Heat-bath dynamics of the paths of a 3-state Markov chain

A doubly infinite sequence of the letters a, b, c is a stationary Markov chain, whose transition matrix is [[3,2,1], [4,2,0], [1,3,2]]/6. At rate 1 each site is redrawn given all the others. Bound the generator's gap Δ in equilibrium.

All bounds are rounded outwards (lower ones down, upper ones up). The percentage width comes from the printed bounds, as does the percentage after “at least”, which is rounded down.

Minus the generator is H = Σhᵢ, with projectors hᵢ = 1 − (conditional average over site i). In each context, with a dot for that site, the odds of a:b:c are
9:8:1 in a·a
6:4:3 in a·b
3:0:2 in a·c
3:2:0 in b·a
2:1:0 in b·b
3:12:2 in c·a
1:3:3 in c·b
1:0:4 in c·c
Elsewhere its value is forced.
The moves connect all fillings of 2 or more sites, so only constants are invariant.

Path coupling gives Δ ≥ κ if a one-site difference between two copies always heals faster, by κ, than it spreads. The same update rule extends to forbidden configurations, so the copies may pass through those. The difference heals at rate 1, and spreads at the total variation by which it shifts a neighbour's law. When the site beyond is a, b, c, that is:
difference | left | right | worst total
a/b | 41/234, 1/15, 37/119 | 1/10, 3/13, 2/5 | 423/595
a/c | 4/9, 2/5, 12/17 | 11/34, 29/91, 2/5 | 94/85
b/c | 4/13, 1/3, 3/7 | 36/85, 11/21, 4/5 | 43/35
So κ = 1 − 43/35 = −8/35, which fails.

On 2 free sites (in parentheses) between fixed ones, the slowest blocks of H are
a(aa,ab,ac,ba,bb,ca,cb,cc)b: eigenvalues 0, 0.572, 0.926, 1.07, 1.43, …
a(aa,ac,ba,ca,cc)c: [[81,−36,−40,−5,0], [−54,90,0,0,−36], [−45,0,50,−5,0], [−45,0,−40,157,−72], [0,−54,0,−18,72]]/90, characteristic polynomial x(x − 1)(x − 2)(225x² − 450x + 154), eigenvalues 0, (15 − √71)/15, 1, (15 + √71)/15, 2
b(aa,ac,ba)c: [[4,−2,−2], [−3,3,0], [−3,0,3]]/5, eigenvalues 0, 3/5, 7/5
c(aa,ab,ac,ba,bb,ca,cb,cc)a: eigenvalues 0, 0.584, 0.955, 1.05, 1.42, …
c(aa,ab,ac,ba,bb,ca,cb,cc)b: eigenvalues 0, 0.430, 0.945, 1.06, 1.57, …
c(aa,ac,ba,ca,cc)c: [[104,−34,−60,−10,0], [−51,119,0,0,−68], [−15,0,25,−10,0], [−15,0,−60,143,−68], [0,−17,0,−17,34]]/85, characteristic polynomial x(x − 1)(x − 2)(425x² − 850x + 189), eigenvalues 0, 0.255, 1, 1.75, 2

A short certificate, checked exactly, is M = 0.56{h₁,h₂} + 0.44{h₂,h₃} + {h₁,h₃} + ΣᵢΣ_P aᵢ(P) Pᵢ ≥ 0, where h = ΣP, with one projector P for each context:
context | a₁, a₂, a₃ | 1 − Σa
a·a | 0.37, 0.15, 0.14 | 0.34
a·b | 0.17, 0.25, 0.24 | 0.34
a·c | −0.06, 0.39, 0.33 | 0.34
b·a | 0.1, 0.35, 0.21 | 0.34
b·b | 0.15, 0.25, 0.26 | 0.34
c·a | 0.42, 0.31, −0.07 | 0.34
c·b | 0.26, 0.44, −0.04 | 0.34
c·c | −0.2, 0.85, 0.01 | 0.34
The anticommutators have total weight 1 at each distance up to 2, as in H², and farther terms commute and have products ≥ 0. So the translates of M add up to at most H² − 0.34H, and Δ ≥ 0.34.

The transfer matrix on a, b, c is [[3,2,1], [4,2,0], [1,3,2]]/6. From (x − 1)(36x² − 6x + 1) = 0 its top eigenvalue is 1, with left vector (16, 11, 4) and right (1, 1, 1). So P(aa) = 8/31, P(ab) = 16/93, P(ac) = 8/93, P(ba) = 22/93, P(bb) = 11/93, P(ca) = 2/93, P(cb) = 2/31, P(cc) = 4/93.

Upper bounds. A test function Σₓe^(ikx)uₓ gives Δ ≤ f/S, its Dirichlet form over its variance, per site. Below, [w] is 1 where the string w occurs and 0 elsewhere. For u = [c] at k = 0, f sums probability × rate × |change|² over one direction of each move that contributes: a(c→a)a 4/279 × 1/2 × 1; a(c→a)b 4/93 × 6/13 × 1; a(c→a)c 8/279 × 3/5 × 1; a(c→b)a 4/279 × 4/9 × 1; a(c→b)b 4/93 × 4/13 × 1; c(c→a)a 2/279 × 3/17 × 1; c(c→a)b 2/93 × 1/7 × 1; c(c→a)c 4/279 × 1/5 × 1; c(c→b)a 2/279 × 12/17 × 1; c(c→b)b 2/93 × 3/7 × 1. S is the Fourier sum of the covariances at all distances, and both come from unrounded values. The best few distinct bounds from each length of string, with k the best multiple of π/2 or π/3 for each u:
u | mean | covariance at distance 0, 1, … | k | S | f | Δ ≤
[c] | 4/31 | 108/961, 76/2883, 11/8649 | 0 | 0.1664 | 0.08531 | 0.513
[a] − [b] | 5/31 | 812/961, −56/961, −287/8649 | 2π/3 | 892/961 | 0.758 | 0.817
[a] − [c] | 12/31 | 476/961, 42/961, −56/8649 | 0 | 0.5649 | 0.4077 | 0.722
[b] − [c] | 7/31 | 416/961, 44/961, −38/8649 | 0 | 0.511 | 0.355 | 0.695
[ac] | 8/93 | 680/8649, −64/8649, −130/25947 | π/3 | 0.0775 | 0.0667 | 0.861
[cc] | 4/93 | 356/8649, 12/961, 76/25947 | 0 | 0.07213 | 0.04729 | 0.656
[acc] | 8/279 | 0.0279, −64/77841, −64/77841 | 0 | 0.0233 | 0.0255 | 1.10
[ccc] | 4/279 | 0.0141, 356/77841, 4/2883 | 0 | 796/29791 | 0.02118 | 0.793
Optimizing u on 2, 3, 4, 5, 6 sites (5, 13, 34, 89, 233 parameters, 0.3 s) gives Δ ≤ 0.494, 0.4612, 0.45714, 0.45648, 0.45640 at k = π/6, 0, 0, 0, 0.

Lower bounds. Let εₘ be the least nonzero level of m consecutive terms with the worst fixed boundary. Terms more than 1 apart commute, so their products are ≥ 0, and ‖h‖ ≤ 1. Squaring the block and adding its translates, as Knabe did, then gives Δ ≥ (mεₘ − 1)/(m − 1). Gosset and Mozgunov's weights j(m + 1 − j) on the terms give (28/27)(ε₆ − 3/28) at m = 6. More flexibly, a semidefinite program makes Σᵢⱼhᵢhⱼ/(m − |i − j|) − γΣhᵢ/m + Y⊗1 − 1⊗Y ≥ 0 on the block, where Y acts on the excited states of m − 1 terms, within each class of strings that they connect. Over all translates Y cancels and only distant products are missing, so H² ≥ γH and Δ ≥ γ.
m | largest matrix | εₘ ≥ | that boundary | Knabe | Gosset–Mozgunov | unknowns in Y | γ | seconds
2 | 8 | 0.2548 | c…c | none | none | 16 | 0.107 | 0.05
3 | 21 | 0.2901 | c…c | none | none | 155 | 0.417 | 0.08
4 | 55 | 0.3371 | c…c | 0.116 | 0.163 | 1180 | 0.4535 | 0.9
5 | 144 | 0.3684 | c…c | 0.2105 | 0.246 | 8394 | 0.45616 | 111
6 | 377 | 0.3779 | a…c | 0.253 | 0.280 | – | not run | 0.5

What mattered at m = 4. Each version of that inequality is limited by a worst block state (uncertified), whose products at distance 0, 1, … add up to about the best γ, in units of its energy. With Y = 0 it has 10, 30, 40, 20% of its energy on successive terms, whereas Y forces equal shares.
version | % of its energy in the leading contexts | products by distance | γ
Y = 0 | a·c: 30, c·c: 28, c·a: 26, a·a: 8, the rest: 8 | 1.000, −0.943, 0.106, 0.004 | 0.167
no products beyond distance 1 | c·c: 38, c·a: 36, a·c: 19, a·a: 5, the rest: 2 | 1.000, −0.852 | 0.148
full | a·c: 25, c·b: 18, a·b: 16, c·a: 15, the rest: 26 | 1.000, −0.644, 0.089, 0.008 | 0.4535

So 0.45616 ≤ Δ ≤ 0.45640, a width of 0.053% of the upper bound. The level ε₆ ≤ 0.3780, with ≈0, <1, 3, 16, 50, 31% of its energy on successive terms, lies at least 17% below Δ: the ends put it inside the bulk gap.